Certifying the spin gap of a seven-site cluster with 16 bonds in the Hubbard model

The seven sites have one orbital each, and the 16 bonds are 1–2–…–7, 1–4, 1–5, 1–7, 2–4, 2–5, 2–7, 3–5, 3–7, 4–7 and 5–7. The Hamiltonian is H = −t Σ hᵢⱼ + U Σ nᵢ↑nᵢ↓, where hᵢⱼ = Σσ (c†ᵢσ cⱼσ + h.c.) hops along a bond. Here t = −1 and U = 6, so energies are in units of |t|.

For five electrons in this finite lattice model, E(S) is the lowest energy with total spin S. Which spin lies lowest, and by how much?

Bounds are rounded outwards (lower ones down, upper ones up). Gaps and percentages come from the rounded numbers.

The one-electron levels are −2, −1.434, −1 (twice), 0, 0.574 and 4.860, so five free electrons leave an open shell, with one in the two orbitals at −1. That level is spanned by |2⟩ − |4⟩ and |5⟩ − |7⟩, which share no site.

S | multiplets | free electrons | E(S) ≤ (numerical eigenvector)
1/2 | 490 | −7.87 | −5.721
3/2 | 224 | −7.43 | −5.962
5/2 | 21 | −5.43 | −5.433

The trial states suggest Δ = E(1/2) − E(3/2) ≈ 0.241, but a positive lower bound on Δ needs a lower bound on E(1/2) above −5.962. We minimize ⟨H⟩ over moments for which ⟨A†B⟩ is a positive semidefinite matrix, and verify the dual solution in interval arithmetic. The sector enters as ⟨A†Z⟩ = 0 for Z = Σnᵢ − 5 and the total Sᶻ − S and S⁺, which annihilate a multiplet's top state. Operators that lead to an impossible sector are set to annihilate the state. Moments are averaged over the eight permutations of the sites that preserve H. Rung 0 draws A and B from 1, cᵢσ, nᵢ, nᵢ↑nᵢ↓, cᵢ↑cᵢ↓ and the spins Sᵢ, and each later rung adds a family, all together with adjoints, spin-rotated images and i ↔ j.

rung | added | moments | seconds | E(1/2) ≥ | E(3/2) ≥ | Δ ≥ | Δ ≤
0 | – | 120 and 120 | 0.1 | −7.868 | −7.434 | −1.906 | 1.713
1 | nᵢ↓cᵢ↑ on the 7 sites | 168 and 168 | 0.1 | −6.910 | −6.523 | −0.948 | 0.802
2 | Sᶻᵢcⱼ↑ + S⁻ᵢcⱼ↓ on the 16 bonds | 489 and 489 | 0.8 | −6.251 | −6.156 | −0.289 | 0.435
3 | Sᶻᵢcₖ↑ + S⁻ᵢcₖ↓ on the 5 pairs i, k two bonds apart | 678 and 678 | 1.3 | −6.196 | −6.087 | −0.234 | 0.366
4 | c†ᵢσ cⱼσ′ and cᵢσ cⱼσ′ on the 16 bonds | 879 and 879 | 2.5 | −6.148 | −6.004 | −0.186 | 0.283
5 | three-site density matrices, ρ ⪰ 0 on the 29 connected triples | 1667 and 1667 | 12 | −6.043 | −5.969 | −0.081 | 0.248
6 | Sᶻᵢ(nⱼ↓ − ½)cⱼ↑ + S⁻ᵢ(nⱼ↑ − ½)cⱼ↓ on the 16 bonds | 1987 and 1987 | 18 | −5.891 | −5.965 | 0.071 | 0.244
7 | nᵢcⱼ↑ on the 16 bonds | 2413 and 2413 | 67 | −5.851 | −5.963 | 0.111 | 0.242

Rung 6 is the first to prove Δ > 0, and the last bracket is 54% as wide as the expected gap. For the other spins, a certified diagonalization gives E(5/2) ≥ −5.434. So the ground state is a quartet, and these bounds put every other spin at least 0.111 higher. Here the sectors are small enough for verified Cholesky factorizations of H − E. With the numerical eigenvectors they give −5.7212 ≤ E(1/2) ≤ −5.7211 and −5.9622 ≤ E(3/2) ≤ −5.9621, so 0.2409 ≤ Δ ≤ 0.2411. The differences of each rung's two lower bounds, −0.387, −0.095, −0.109, −0.144, −0.074, 0.074 and 0.112 from rung 1 on, are only estimates, and rungs 1, 2, 3, 4 and 5 have the sign opposite to the trial states'.

Fixing Sᶻ = 1/2 alone could never prove this order, since the quartet has such a component too. At rung 6 the bound with no condition on the spin is −6.007, against −5.891 for S = 1/2.

Some uncertified moments at rung 7, beside the symmetry-averaged trial states', are:

moment | S = 1/2, optimum | S = 1/2, trial | S = 3/2, optimum | S = 3/2, trial
⟨Sᶻ₁⟩ | −0.008 | −0.001 | −0.001 | −0.001
⟨Sᶻ₂⟩ | 0.134 | 0.004 | 0.371 | 0.371
⟨Sᶻ₅⟩ | 0.127 | 0.287 | 0.328 | 0.328
⟨Sᶻ₆⟩ | −0.005 | −0.081 | 0.103 | 0.103
⟨h₁₂⟩ | −0.519 | −0.516 | −0.478 | −0.478
⟨h₁₅⟩ | −0.433 | −0.440 | −0.451 | −0.451
⟨h₂₄⟩ | −0.131 | 0.330 | −0.434 | −0.434
⟨h₂₅⟩ | −0.260 | −0.320 | −0.168 | −0.168
⟨h₅₆⟩ | −0.762 | −0.748 | −0.669 | −0.669
⟨h₅₇⟩ | −0.026 | −0.294 | −0.398 | −0.398
electrons per orbital at −2.000 | 1.635 | 1.711 | 1.635 | 1.636
electrons per orbital at −1.434 | 1.363 | 1.372 | 1.039 | 1.039
electrons per orbital at −1.000 | 0.788 | 0.767 | 1.000 | 1.000
electrons per orbital at 0.000 | 0.222 | 0.157 | 0.218 | 0.218
electrons per orbital at 0.574 | 0.166 | 0.172 | 0.076 | 0.076

For other values of U the first rungs give these lower bounds on Δ.

U | E(3/2) ≤ | E(1/2) ≤ | difference | rung 1 | rung 2 | rung 3 | rung 4 | rung 5 | rung 6 | rung 7
−8 | −13.907 | −20.538 | −6.631 | −7.840 | −7.566 | −7.431 | −7.021 | −6.849 | −6.831 | −6.770
−2 | −8.671 | −10.195 | −1.524 | −2.074 | −1.909 | −1.853 | −1.614 | −1.573 | −1.567 | −1.541
1 | −6.993 | −7.170 | −0.177 | −0.415 | −0.257 | −0.238 | −0.200 | −0.189 | −0.184 | −0.180
2 | −6.659 | −6.687 | −0.028 | −0.550 | −0.231 | −0.190 | −0.134 | −0.091 | −0.060 | −0.047
4 | −6.219 | −6.079 | 0.140 | −0.790 | −0.261 | −0.206 | −0.150 | −0.064 | 0.035 | 0.067
8 | −5.800 | −5.508 | 0.292 | −1.053 | −0.308 | −0.257 | −0.215 | −0.102 | 0.086 | 0.128
16 | −5.516 | −5.217 | 0.299 | −1.242 | −0.348 | −0.306 | −0.275 | −0.156 | 0.097 | 0.146